Delsarte–Yudin bounds for 100 axes on ℝP⁶ with the Yukawa repulsion exp(−2r)/r

N = 100 undirected axes in ℝ⁷ act as classical particles. Two at an angle θ have the distance r = sin θ. The energy E sums exp(−2r)/r over all 4950 pairs, and E₀ is its minimum.

Bounds are rounded outwards (lower ones down, upper ones up). Gaps come from the printed bounds.

Write exp(−2r)/r as f(t), with t = cos²θ. The zonal polynomials of ℝP⁶ are P₁ = (7t − 1)/6, P₂ = (33t² − 18t + 1)/16, P₃ = (143t³ − 143t² + 33t − 1)/32, P₄ = (4199t⁴ − 6188t³ + 2730t² − 364t + 7)/384, … By the addition theorem, each structure factor S_k = 1 + (1/50) Σ_pairs P_k(t) is a sum of squares. For h = Σ c_k P_k,
E = 5000 c₀ − 50 h(1) + Σ_pairs (f − h) + 50 Σ_(k≥1) c_k S_k,
so E₀ ≥ 5000 c₀ − 50 h(1) if h ≤ f and c₁, c₂, … ≥ 0.

Where should h touch f? The uniform moments are ⟨t^j⟩ = 1/7, 1/21, 5/231, 5/429, … If S₁ to S_m vanished, a particle's 99 partners would have Σ t^j = 100⟨t^j⟩ − 1 = 93/7, 79/21, 269/231, 71/429, … up to j = m. Rule m, the Gauss or Radau quadrature for these sums, puts w partners at each root t of a polynomial. As f's derivatives are nonnegative, its Hermite interpolant there is an h ≤ f. Each has c_k ≥ 0, and proves E₀ ≥ 50 Σ w f. The last column is the rule's own 1 + Σ w P_(m+1)(t), which no real configuration can make negative. All entries are calculated from the unrounded t and w.
m | polynomial | t (w) | f(t) | lower bound | S_(m+1)
1 | 231t − 31 | 0.134 (99) | 0.1671 | 827.3 | −4.1
2 | t(279t − 79) | 0 (52.08), 0.283 (46.92) | 0.1353, 0.2172 | 861.99 | −0.44
3 | 297t² − 99t + 2 | 0.022 (60.58), 0.312 (38.42) | 0.1398, 0.2294 | 864.142 | 2.2
At m = 4, the rule has a root outside (0, 1). Rule 3 has S₅ = 0.80, S₆ = 0.44, S₇ = 1.6, S₈ = 0.72, S₉ = 1.0, and nothing negative up to k = 16, so by duality those degrees add nothing.

For an explicit h of degree 3, round the nodes to 0.02, 0.02, 0.31, 0.31 (doubled where h is tangent). Calculated unrounded and shown to 7 decimals, f's divided differences are
order 0: 0.1394851, 0.1394851, 0.2285974, 0.2285974
order 1: 0.2120671, 0.3072838, 0.4408492
order 2: 0.3283337, 0.4605702
order 3: 0.4559881
h = 0.1394851 + 0.2120671(t − 0.02) + 0.3283337(t − 0.02)² + 0.4559881(t − 0.02)²(t − 0.31)
= 0.1353185 + 0.2047704t + 0.1687379t² + 0.4559881t³
= 0.1824764 + 0.3774017 P₁ + 0.3028974 P₂ + 0.1020393 P₃.
Here f − h = (t − 0.02)²(t − 0.31)² f⁽⁴⁾(ξ)/24 ≥ 0, h(1) = 0.964815 and E₀ ≥ 864.14.

The best of 1000 numerical descents has, numerically, 23 kinds of site, with t from 0 to 0.503. Its verified energy gives 864.142 ≤ E₀ ≤ 864.828. Random positions average 922.71, so the correlation energy (the amount that the upper bound saves) is 57.88. Relative to the correlation energy, the gap is 65% at degree 1, 4.9% at 2 and 1.2% at 3.

Of the remaining gap of 0.686, Σ (f − h) supplies 60.1% (all shares are uncertified, and from unrounded values). Here the trial's pairs are assigned to the relaxed optimum's nearest shell in t:
r | partners, relaxed | partners, trial | share of gap
0.830 | 38.4 | 40.2 | 47.9%
0.989 | 60.6 | 58.8 | 12.2%
The S_k supply 39.9%. Forbidding P_k at degree 3 adds the last column to the relative gap. A 0 means zero within the solvers' tolerance.
k | c_k | relaxed S_k | trial S_k | share of gap | loss
1 | 0.378 | 0 | 0.00016 | 0.4% | 295%
2 | 0.304 | 0 | 0.0035 | 7.8% | 64%
3 | 0.103 | 0 | 0.042 | 31.7% | 3.7%

No slack term can exceed the gap, so a ground state has every r ≥ 0.34 (by interval bounds on the last f − h; the trial's least is 0.705) and S₁ ≤ 0.686/(50c₁) ≤ 0.037.